A one-dimensional cluster A₃BC with contact forces

The real line holds three bosons A of mass 1, one particle B of mass 3 and one particle C of mass 3. H = Σpᵢ²/2mᵢ + Σgᵢⱼδ(xᵢ − xⱼ) over ten pairs (ħ = 1), where g(AA) = 0, g(AB) = −1, g(AC) = −2 and g(BC) = −1. Is A₃BC stable, and where is the bottom E of its spectrum?

Decimal bounds, including those on the margin of stability, are rounded outwards (lower ones down, upper ones up). Percentages come from the printed bounds.

A pair of reduced mass μ has the cusp exp(−κ|x|), with κ = −μg: κ(AA) = 0 × 1/2 = 0, κ(AB) = 1 × 3/4 = 3/4, κ(AC) = 2 × 3/4 = 3/2 and κ(BC) = 1 × 3/2 = 3/2. So AB is bound at −½ × 3/4 × 1 = −3/8, AC is bound at −½ × 3/2 × 2 = −3/2 and BC is bound at −½ × 3/2 × 1 = −3/4.

Hall–Post: the internal kinetic energy is the sum of the pairs' relative ones with weights (mᵢ + mⱼ)/9, and each weight divides that pair's energy. That gives E ≥ −3 × (3/8)/(4/9) − 3 × (3/2)/(4/9) − (3/4)/(2/3) = −441/32 ≥ −13.7813.

Barta: E is at least the least Hψ/ψ of any positive ψ. The product ψ of the ten cusps cancels every δ, and decays in each gap at the rate a = Σκ of the pairs spanning it. With vᵢ = −∂ᵢ ln ψ/mᵢ, the ten orderings up to reflection have
ordering | a | v | Hψ/ψ = −Σ½mv² | probability
AAABC | 9/4, 9/2, 27/4, 6 | −9/4, −9/4, −9/4, 1/4, 2 | −219/16 | 35/744
AAACB | 9/4, 9/2, 27/4, 15/4 | −9/4, −9/4, −9/4, 1, 5/4 | −183/16 | 7/93
AABAC | 9/4, 9/2, 21/4, 6 | −9/4, −9/4, −1/4, −3/4, 2 | −183/16 | 15/248
AABCA | 9/4, 9/2, 21/4, 9/4 | −9/4, −9/4, −1/4, 1, 9/4 | −147/16 | 5/31
AACAB | 9/4, 9/2, 9/2, 15/4 | −9/4, −9/4, 0, 3/4, 5/4 | −123/16 | 7/62
AACBA | 9/4, 9/2, 9/2, 9/4 | −9/4, −9/4, 0, 3/4, 9/4 | −135/16 | 35/186
ABAAC | 9/4, 9/2, 21/4, 6 | −9/4, −3/4, −3/4, −3/4, 2 | −159/16 | 15/248
ABACA | 9/4, 9/2, 21/4, 9/4 | −9/4, −3/4, −3/4, 1, 9/4 | −123/16 | 5/31
ACAAB | 9/4, 21/4, 9/2, 15/4 | −9/4, −1, 3/4, 3/4, 5/4 | −111/16 | 3/31
BAAAC | 15/4, 9/2, 21/4, 6 | −5/4, −3/4, −3/4, −3/4, 2 | −147/16 | 9/248
The least value, in AAABC, proves E ≥ −219/16 = −13.6875. The probabilities go as 1/Πa, and averaging gives E ≤ −2227/248 ≤ −8.9798.

The v need not be a gradient. Squaring ∂ᵢ + mᵢvᵢ proves E ≥ −max Σ½mv² whenever the separation speeds of two neighbours, before and after their exchange, add up to at least −2g: 0 for AA, 2 for AB, 4 for AC and 2 for BC. The optimum rounds to this, with v reversed and negated in mirror images.
ordering | v | Σ½mv²
AAABC | −1.84, −1.84, −1.84, 0.23, 1.62 | 9.09435
AAACB | −1.98, −1.98, −1.98, 0.69, 1.3 | 9.12975
AABAC | −1.96, −1.96, −0.36, −0.43, 1.82 | 9.09705
AABCA | −2.14, −2.14, −0.29, 0.84, 2.59 | 9.1182
AACAB | −2.3, −2.3, −0.27, 1.06, 1.45 | 9.1149
AACBA | −2.3, −2.3, −0.07, 0.8, 2.41 | 9.1614
ABAAC | −2.1, −0.89, −0.49, −0.49, 1.92 | 9.16285
ABACA | −2.28, −0.89, −0.74, 1.03, 2.62 | 9.0847
ACAAB | −2.59, −1.14, 0.83, 0.83, 1.44 | 9.10275
BAAAC | −1.38, −0.59, −0.59, −0.59, 1.96 | 9.14115
In AACBA, for instance, AA has 2 × 0 = 0, AC has 2.23 + 1.77 = 4 with ACABA, CB has 0.87 + 1.13 = 2 with AABCA and BA has 1.61 + 0.39 = 2 with AACAB. Hence E ≥ −9.16285.

For an upper bound, let the rate in a gap depend freely on the two groups that it separates: a = 2.3 for A–A₂BC, 4 for B–A₃C, 5.7 for C–A₃B, 4.4 for A₂–ABC, 4.8 for AB–A₂C, 5.4 for AC–A₂B and 6.3 for BC–A₃.
ordering | probability, rounded to sum to 1 | v | Σ½mv² | contacts Σga
AAABC | 0.0573 | −2.3, −2.1, −1.9, 0.2, 1.9 | 12.13 | −6.3 − 5.7 = −12
AAACB | 0.0816 | −2.3, −2.1, −1.9, 23/30, 4/3 | 10.20 | −12.6 − 4 = −16.6
AABAC | 0.0668 | −2.3, −2.1, −1/3, −0.3, 1.9 | 10.48 | −4.4 − 5.4 − 11.4 = −21.2
AABCA | 0.1655 | −2.3, −2.1, −1/3, 31/30, 2.3 | 9.263 | −4.4 − 5.4 − 4.6 = −14.4
AACAB | 0.1071 | −2.3, −2.1, −2/15, 0.8, 4/3 | 7.863 | −8.8 − 9.6 − 4 = −22.4
AACBA | 0.1862 | −2.3, −2.1, −2/15, 5/6, 2.3 | 8.563 | −8.8 − 4.8 − 2.3 = −15.9
ABAAC | 0.0612 | −2.3, −5/6, −0.6, −0.3, 1.9 | 9.327 | −2.3 − 4.8 − 11.4 = −18.5
ABACA | 0.1518 | −2.3, −5/6, −0.6, 31/30, 2.3 | 8.113 | −2.3 − 4.8 − 10.8 − 4.6 = −22.5
ACAAB | 0.0873 | −2.3, −31/30, 0.6, 0.8, 4/3 | 7.413 | −4.6 − 10.8 − 4 = −19.4
BAAAC | 0.0352 | −4/3, −0.8, −0.6, −0.3, 1.9 | 8.627 | −4 − 11.4 = −15.4
The unrounded entries give E ≤ −9.0337, and sums of 3, 8 and 24 such functions, with identical particles told apart and then symmetrized, give −9.0524, −9.0668 and −9.0723 (3.2 s).

Against E ≤ −9.0723, relative gaps are 52% for Hall–Post, 51% for Barta and 0.54% for the unrounded v, whose bound is −9.1209 (40 ms). Uncertified, the optimum's multipliers (and the trial state) give probability 0.178 (0.180) to AACBA, 0.166 (0.165) to AABCA and 0.143 (0.150) to ABACA, the trial state's three likeliest orderings, while ⟨δ⟩ is 1.05 (1.07) for AA, 1.54 (1.54) for AB, 1.87 (1.85) for AC and 2.40 (2.41) for BC.

The same bound on the fragments gives thresholds of at least −6.2135 for A + A₂BC, at least −4.6325 for B + A₃C, at least −3.4234 for AB + A₂C, at least −3.4079 for A₂ + ABC, at least −2.2621 for AC + A₂B, at least −1.1582 for C + A₃B and −3/4 for BC + A₃. So A₃BC is stable, by at least 2.8588, or about 32% of |E|.